Ising triangular-lattice fragment of six spins with a uniform cavity mode

With Pauli matrices X, Y, Z, and no cut-off on the quanta, whose energy is the unit,
H = h + a†a + gV(a + a†), g = 0.4,
h = 0.5(X₁ + X₂ + X₃ + X₄ + X₅ + X₆) − 0.5(Z₁Z₂ + Z₂Z₃ + Z₃Z₄ + Z₃Z₅ + Z₃Z₆ + Z₄Z₅ + Z₅Z₆),
V = X₁ + X₂ + X₃ + X₄ + X₅ + X₆.
Enclose the lowest energy E.

Bounds are rounded outwards (lower ones down, upper ones up). Gaps come from the printed numbers.

h has the lowest level −4.304. With |A|² = A†A, dropping |a + gV|² leaves h − 0.16V² ≥ −9.046, where
V² = 6 + 2(X₁X₂ + X₁X₃ + X₁X₄ + X₁X₅ + X₁X₆ + X₂X₃ + X₂X₄ + X₂X₅ + X₂X₆ + X₃X₄ + X₃X₅ + X₃X₆ + X₄X₅ + X₄X₆ + X₅X₆).
The bound ignores the commutators
C = [h, V] = −i(Y₁Z₂ + Z₁Y₂ + Y₂Z₃ + Z₂Y₃ + Y₃Z₄ + Z₃Y₄ + Y₃Z₅ + Z₃Y₅ + Y₃Z₆ + Z₃Y₆ + Y₄Z₅ + Z₄Y₅ + Y₅Z₆ + Z₅Y₆),
D = [V, C] = −4(Y₁Y₂ − Z₁Z₂ + Y₂Y₃ − Z₂Z₃ + Y₃Y₄ − Z₃Z₄ + Y₃Y₅ − Z₃Z₅ + Y₃Y₆ − Z₃Z₆ + Y₄Y₅ − Z₄Z₅ + Y₅Y₆ − Z₅Z₆),
C†C = 14 + 2(X₁X₂ + Y₁Y₃ + Z₁Z₃ + X₂X₃ + Y₂Y₄ + Z₂Z₄ + Y₂Y₅ + Z₂Z₅ + Y₂Y₆ + Z₂Z₆ + X₃X₄ + Y₃Y₄ + Z₃Z₄ + X₃X₅ + X₃X₆ + Y₃Y₆ + Z₃Z₆ + X₄X₅ + Y₄Y₅ + Z₄Z₅ + X₅X₆ + Y₅Y₆ + Z₅Z₆) + 4(Y₃Y₅ + Z₃Z₅ + Y₄Y₆ + Z₄Z₆) + 2(Y₁Z₂Y₃Z₄ + Y₁Z₂Z₃Y₄ + Z₁Y₂Y₃Z₄ + Z₁Y₂Z₃Y₄ + Y₁Z₂Y₃Z₅ + Y₁Z₂Z₃Y₅ + Z₁Y₂Y₃Z₅ + Z₁Y₂Z₃Y₅ + Y₁Z₂Y₃Z₆ + Y₁Z₂Z₃Y₆ + Z₁Y₂Y₃Z₆ + Z₁Y₂Z₃Y₆ + Y₁Z₂Y₄Z₅ + Y₁Z₂Z₄Y₅ + Z₁Y₂Y₄Z₅ + Z₁Y₂Z₄Y₅ + Y₁Z₂Y₅Z₆ + Y₁Z₂Z₅Y₆ + Z₁Y₂Y₅Z₆ + Z₁Y₂Z₅Y₆ + Y₂Z₃Y₄Z₅ + Y₂Z₃Z₄Y₅ + Z₂Y₃Y₄Z₅ + Z₂Y₃Z₄Y₅ + Y₂Z₃Y₅Z₆ + Y₂Z₃Z₅Y₆ + Z₂Y₃Y₅Z₆ + Z₂Y₃Z₅Y₆ + Y₃Y₄Z₅Z₆ + Y₃Z₄Z₅Y₆ + Z₃Y₄Y₅Z₆ + Z₃Z₄Y₅Y₆) + 4(Y₃Z₄Y₅Z₆ + Z₃Y₄Z₅Y₆).

Eigenstates have ⟨[H, Va]⟩ = ⟨(C − V)a − gV²⟩ = 0. Adding cg times this and its adjoint turns the square into |a + g(1 − c)V − gcC|², and leaves h − g²[(1 + c²)V² − c(1 − c)D + c²C†C]. Its lowest level, a lower bound on E for any c, is at least −9.022 at c = 0.02, −9.015 at 0.03, −9.007 at 0.05, −9.031 at 0.1 and −9.119 at 0.15 (near the best of eleven values tried, 20 ms in all). For c = 0.05 the operator is
h − 0.1604V² + 0.0076D − 0.0004C†C.

The adiabatic bound works with the coordinate q = (a + a†)/2 instead. The zero-point energy of an oscillator of frequency κ gives a†a ≥ (1 − κ²)q² − (1 − κ)/2, and what is left can be minimized at each q. The lowest level of h + 0.8qV is concave in q, so it lies above its chords, and its slope is at most 4.8 in size. At q = −2.8, −2.4, …, 2.8 it is at least −10.73, −8.888, −7.102, −5.454, −4.177, −3.561, −3.601, −4.304, −5.647, −7.32, −9.116, −10.963, −12.834, −14.72, −16.614. With κ = 0.05 the worst piece is −3.404 − 4.715q + 0.9975q² − 0.475, at q ≈ 2.363, so E ≥ −9.451. A finer and wider grid gives −9.450 at κ = 0.05, and a coherent state at q = 2.4 gives E ≤ −8.959.

Ritz gives −5.613 with 1 quantum, −6.579 with 2, −7.771 with 4, −8.735 with 8 and −8.96710 with 16. From below, E ≥ x if every 64×64 pivot Fₙ = h + n − x − (n + 1)g²VFₙ₊₁⁻¹V is positive, where a completed square shows Fₙ ≥ n/2 for large n. With that and Ritz at 44 quanta, E is in [−8.9677102, −8.9677101] (0.2 s). Relative to the shift from h's level (≈ 4.66) the gaps are 1.7% (square), 0.84% (commutator) and 10% (adiabatic).

uncertified means | h | V² | D | C†C
lowest level at c = 0 | −3.53 | 34.50 | 9.01 | 27.50
at c = 0.05 | −3.47 | 34.83 | 7.94 | 27.68
Ritz state, with ⟨a†a⟩ ≈ 5.6 | −3.39 | 35.17 | 6.60 | 28.06

As g varies, with the lower bounds on the left:
g | square | commutator (c) | adiabatic (κ) | E | coherent state
0.1 | −4.486 | −4.467 (0.15) | −4.717 (0.6) | [−4.449, −4.448] | −4.429
0.2 | −5.189 | −5.138 (0.15) | −5.491 (0.2) | [−5.083, −5.082] | −5.045
0.3 | −6.692 | −6.641 (0.1) | −7.050 (0.1) | [−6.587, −6.586] | −6.569
0.4 | −9.046 | −9.007 (0.05) | −9.450 (0.05) | [−8.968, −8.967] | −8.959
0.6 | −16.100 | −16.078 (0.03) | −16.556 (0) | [−16.057, −16.056] | −16.047
0.8 | −26.122 | −26.109 (0.02) | −26.595 (0) | [−26.096, −26.095] | −26.093